10 repelling beads joined by 11 springs

Classical beads a to j move in three dimensions. Each of the springs ab, bc, bi, cd, ce, cg, ef, fg, fj, gh, gi has the energy r²/2, and each of the 45 pairs of beads adds 1/r³, r being their distance. Springs can cross. Enclose the lowest energy E₀.

Bounds are rounded outwards (lower ones down, upper ones up), the best c down, and energies in other dimensions up. Gaps come from the printed bounds.

For any w > 0, 1/r³ ≥ m(w) − wr²/2 with m = (5/2)(w/3)^(3/5), and equality at w = 3/r⁵. Giving each pair a weight w leaves Σ m(w) plus a quadratic form in the positions, with the matrix Ω = L − L(w), where L is the springs' graph Laplacian and L(w) that of the weights. So Ω ⪰ 0 proves E₀ ≥ Σ m(w).

Equal weights. The degrees are 1, 3, 4, 1, 2, 3, 4, 1, 2, 1, and det(λ − L) = λ(λ² − 5λ + 3)(λ² − 5λ + 5)(λ⁵ − 12λ⁴ + 47λ³ − 74λ² + 47λ − 10). Its lowest nonzero root, 0.4555, must cover the eigenvalue 10w of L(w), so w = 0.04555 and E₀ ≥ 9.11.

Paths. There are 11, 16, 13, 4, 1 pairs at graph distances D = 1, 2, 3, 4, 5. Try w = c/D⁵. By Cauchy–Schwarz a pair's r² is at most D times the sum of r² along a shortest path, so it loads each spring there by c/D⁴, shared equally among such paths. The loads, divided by c, are
cg: 1 + 4/16 + (14/3)/81 + (5/3)/256 + (1/3)/625 = 1.3147
bc fg: 1 + 4/16 + (9/2)/81 + (11/6)/256 + (2/3)/625 = 1.3138
cd gh: 1 + 3/16 + 4/81 + 1/256 = 1.2408
ce gi: 1 + 3/16 + (7/2)/81 + (7/6)/256 + (1/3)/625 = 1.2358
ab fj: 1 + 2/16 + 3/81 + 2/256 + 1/625 = 1.1714
bi ef: 1 + 2/16 + (13/6)/81 + (7/6)/256 + (1/3)/625 = 1.1568
Loads up to 1 keep Ω ⪰ 0, so c ≈ 0.761. The unrounded c gives m ≈ 1.0974, 0.1372, 0.0406, 0.0171, 0.0088 and E₀ ≥ 14.87. Testing Ω directly allows c = 0.8404, for 15.78.

Free weights. E is convex in the Gram matrix of the beads, so its minimum in 9 dimensions is easy to find, and its unrounded distances give the best w, here rounded down.
pairs | D | r | w | m
ab fj | 1 | 1.299 | 0.809 | 1.1388
bc fg | 1 | 1.381 | 0.596 | 0.9480
bi ef | 1 | 1.307 | 0.786 | 1.1192
cd gh | 1 | 1.334 | 0.709 | 1.0521
ce gi | 1 | 1.342 | 0.688 | 1.0333
cg | 1 | 1.403 | 0.552 | 0.9054
ac gj | 2 | 2.560 | 0.0272 | 0.1487
ai ej | 2 | 2.341 | 0.0426 | 0.1947
bd fh | 2 | 2.235 | 0.0537 | 0.2237
be fi | 2 | 2.461 | 0.0331 | 0.1673
bg cf | 2 | 1.992 | 0.0956 | 0.3162
ch dg | 2 | 2.533 | 0.0287 | 0.1536
ci eg | 2 | 1.846 | 0.14 | 0.3975
de hi | 2 | 2.150 | 0.0652 | 0.2513
ad hj | 3 | 3.045 | 0.0114 | 0.0883
ae ij | 3 | 3.557 | 0.00527 | 0.0556
ag cj | 3 | 3.279 | 0.00791 | 0.0709
bf | 3 | 2.894 | 0.0147 | 0.1028
bh df | 3 | 3.052 | 0.0113 | 0.0878
dh | 3 | 3.313 | 0.00751 | 0.0687
di eh | 3 | 2.988 | 0.0126 | 0.0937
ei | 3 | 2.675 | 0.0218 | 0.1302
af bj | 4 | 4.123 | 0.00251 | 0.0356
ah dj | 4 | 4.268 | 0.00211 | 0.0321
aj | 5 | 5.303 | 0.000715 | 0.0168
Ω has the diagonal 0.091, 0.598, 1.156, 0.098, 0.205, 0.598, 1.156, 0.098, 0.205, 0.091, and exact elimination finds only the positive pivots 0.09, 0.198, 0.540, 0.02, 0.07, 0.280, 0.02, 0.001, 0.0008. So E₀ ≥ 16.440. Weights of 14 digits (<0.01 s) give 16.450957, and with the best of 150 descents in 3D,
16.450957 ≤ E₀ ≤ 16.450958.

Relative to the upper bound, the gap is 45% with equal weights, 9.6% with paths, 4.1% with the best c and under 0.0001% with free weights. The relaxed optimum spans 3 dimensions (numerically), with Σx² = 21.0, 7.34, 4.66 along its principal axes. The best energies found in 1D (30.3922) and in 2D (16.5436) obey the same bound.